Weighted cluster bounds for the Emery model on the CuO₃ chain

Spin-½ holes move on an infinite one-dimensional lattice with sites A, B, C and D in each cell. A is copper, and the rest oxygen. Each cell's bonds, with the far end's cell offset in brackets, are of three types:
  α (Cu–O): A–B, B–A(1), with t = 1, V = 0.5
  β (Cu–O): A–C, A–D, with t = 1, V = 0.5
  γ (O–O): B–C, B–D, B–C(1), B–D(1), with t = 0.5, V = 0
Coordination numbers are 4 for A, 6 for B, and 3 for C and D.

  H = Σ_bonds [−t T_ij + V n_i n_j] + Σ_sites [U d_i + ε n_i],

with T_ij = Σ_σ (c†_iσ c_jσ + h.c.), n_i = n_i↑ + n_i↓ and d_i = n_i↑ n_i↓. Here U = 6, ε = 0 on A; U = 3, ε = 2 on B, C and D. There are n = 1/3 holes per site, or 4/3 per cell, and e is the ground-state energy per site. How well do clusters of 2 to 8 sites bound e from below?

Bounds are rounded outwards (lower ones down, upper ones up), and levels are rounded down unless marked “about”; a tiny safety margin can shift even round values. Unless stated otherwise, gaps and percentages come from the printed numbers.

Single bonds. Sharing each site's terms equally among its bonds writes H − μ Σ n_i, with μ = −0.5, as a sum of two-site operators h.
  α, 2 per cell (1 = A, 2 = B): h = −T_12 + 0.5 n_1 n_2 + 1.5 d_1 + 0.5 d_2 + 0.125 n_1 + (5/12) n_2. With N = 0 to 4 holes the lowest levels are 0, 13/48 − (1/48)√2353 ≥ −0.7398, −0.7323, 2.8125 − (1/48)√2593 ≥ 1.7516 and 61/12.
  β, 2 per cell (1 = A, 2 = C): h = −T_12 + 0.5 n_1 n_2 + 1.5 d_1 + d_2 + 0.125 n_1 + (5/6) n_2. The levels are 0, 23/48 − (1/48)√2593 ≥ −0.5817, −0.2370, 3.6875 − (1/48)√2329 ≥ 2.6820 and 77/12.
  γ, 4 per cell (1 = B, 2 = C): h = −0.5 T_12 + 0.5 d_1 + d_2 + (5/12) n_1 + (5/6) n_2. The levels are 0, 1/12, 0.4548, 2.625 − (1/24)√265 ≥ 1.9467 and 4.
A cell has ⟨Σ n_i⟩ = 4/3, so e ≥ [2 × (−0.7398) + 2 × (−0.5817) + 4 × (0) − 0.5 × 4/3]/4 ≥ −0.8275.

Upper bounds come from trial states. Uncorrelated sites, filled at random so as to minimize just the on-site terms, have energy 2/9. A Hartree–Fock state in a tripled cell (local spins up to 0.27, hardly any net spin, densities that differ by up to 0.09 on equivalent sites) gives e ≤ −0.3635. Matrix-product states of bond dimension 16, 40 and 100 give e ≤ −0.4096, −0.4119 and −0.4125. A gap is the distance from a lower bound to −0.4125, relative to the energy 2/9 + 0.4125 ≈ 0.6347 gained over the uncorrelated sites.

Anderson's clusters. Averaging a ground state over the lattice's symmetries keeps its energy and gives equivalent terms equal means. The equivalent sites are C ~ D. So if a cluster operator h has the same total coefficient, for each type of term, as one cell of H − μ Σ n_i, then 4e − (4/3)μ = ⟨h⟩, which is at least the lowest level λ of h over all sectors of particle number and Sᶻ. Each bound has its own best μ, and a cluster's means refer to a mixture of the lowest states of h with the right density. The table gives the lower bound on e when each total is shared equally, and when the shares are optimized. Sites are named by position, so B1 is site B of cell 1.
row | sites | shape | bonds | largest sector | equal weights | optimized | gap | seconds
(a) | A0 B0 C0 | triangle | 1α 1β 1γ | 9 | −0.6149 | −0.6149 | 32% | <0.1
(b) | A0 B0 C0 D0 | two triangles | 1α 2β 2γ | 36 | −0.5707 | −0.5707 | 25% | <0.1
(c) | B0 A1 B1 C1 | two triangles | 2α 1β 2γ | 36 | −0.5494 | −0.5494 | 22% | <0.1
(d) | B0 A1 B1 C1 D1 | four triangles | 2α 2β 4γ | 100 | −0.5330 | −0.5330 | 19% | <0.1
(e) | A0 B0 A1 B1 C1 D1 | four triangles, one dangling site | 3α 2β 4γ | 400 | −0.5360 | −0.4900 | 12% | 0.4
(f) | B0 C0 A1 B1 C1 D1 | four triangles, one dangling site | 2α 2β 5γ | 400 | −0.5875 | −0.5308 | 19% | 0.5
(g) | A0 B0 C0 A1 B1 C1 D1 | five triangles | 3α 3β 5γ | 1225 | −0.5014 | −0.4692 | 8.9% | 1
(h) | A0 B0 C0 D0 A1 B1 C1 D1 | six triangles | 3α 4β 6γ | 4900 | −0.4804 | −0.4519 | 6.2% | 6
With equal weights (e) and (f) each lose to some smaller cluster. Optimized, (g) with 7 sites beats every equal-weight row.

Number the sites as listed, from 1. Row (e) has bonds α 12 23 34, β 35 36, γ 25 26 45 46. In its certificate, at μ = 0.25, h is the sum over rows of the coefficient times the average of the operators.
operators | equal share | mean at equal shares (uncertified) | optimized coefficient, rounded
T_ij on α bonds, total −2:
  T_12 | 1/3 | 0.63 | −1.21
  T_23 | 1/3 | 0.96 | −0.57
  T_34 | 1/3 | 0.88 | −0.22
T_ij on γ bonds, total −2:
  T_25, T_26 | 1/2 | 0.53 | −1.28
  T_45, T_46 | 1/2 | 0.48 | −0.72
d_i on A, total 6:
  d_1 | 1/2 | 0.002 | 1.17
  d_3 | 1/2 | 0.09 | 4.83
d_i on B, total 3:
  d_2 | 1/2 | 0.02 | 2.26
  d_4 | 1/2 | 0.01 | 0.74
n_i n_j on α bonds, total 1:
  n_1 n_2 | 1/3 | 0.08 | −0.89
  n_2 n_3 | 1/3 | 0.18 | 0.97
  n_3 n_4 | 1/3 | 0.12 | 0.92
n_i on B, total 1.75:
  n_2 | 1/2 | 0.38 | 1.99
  n_4 | 1/2 | 0.28 | −0.24
n_i on A, total −0.25:
  n_1 | 1/2 | 0.42 | 0.35
  n_3 | 1/2 | 0.74 | −0.6
The terms that leave no choice add −2(T_35 + T_36)/2 + 6(d_5 + d_6)/2 + (n_3 n_5 + n_3 n_6)/2 + 3.5(n_5 + n_6)/2.
With 0, 1, 2, … holes the lowest levels are about 0.00, −1.68, −2.293, −2.294, −1.98, −0.85, 0.54, 2.98, 6.30, 10.62, 15.46, 22.55, 33.00. The proved minimum gives e ≥ [−2.2937 + 0.25 × 4/3]/4 ≥ −0.4901. A separate certificate, not shown, has less rounded coefficients, and its own minimum over all particle numbers gives −0.4900. Equal weights let ⟨T_23⟩ exceed ⟨T_12⟩ by 0.33, and the optimum brings both to about 0.80.

Reweighting (e) gains 0.0460, or 37% of its gap at equal weights. By the unrounded bounds of separate runs, reweighting only d_i gives 70% of that gain, only n_i gives 36%, only T_ij gives 27% and only n_i n_j gives 24%. Reweighting all but d_i gives 82%, all but n_i gives 85%, all but T_ij gives 82% and all but n_i n_j gives 88%.

The gap 0.0775 of (e) splits among the terms of H by the difference of their uncertified means:
term | coefficient per site | mean in the bound | in the best trial state | part of the gap
T_ij on α bonds | −0.5 | 0.7959 | 0.7012 | 0.047
T_ij on β bonds | −0.5 | 0.6618 | 0.6561 | 0.003
T_ij on γ bonds | −0.5 | 0.4792 | 0.3868 | 0.046
d_i on A | 1.5 | 0.0316 | 0.0353 | 0.006
d_i on B | 0.75 | 0.0174 | 0.0155 | −0.001
d_i on C and D | 1.5 | 0.0048 | 0.0039 | −0.001
n_i n_j on α bonds | 0.25 | 0.1241 | 0.1460 | 0.005
n_i n_j on β bonds | 0.25 | 0.0603 | 0.0591 | −0.0003
n_i on B | 0.5 | 0.3349 | 0.3168 | −0.009
n_i on C and D | 1 | 0.1975 | 0.1795 | −0.018

Result: −0.4519 ≤ e ≤ −0.4125, a gap of 6.2%. The lower bound comes from row (h), by a separate certificate that is not shown. The best mean-field energy found, −0.3635, is too high by 0.0490 to 0.0884.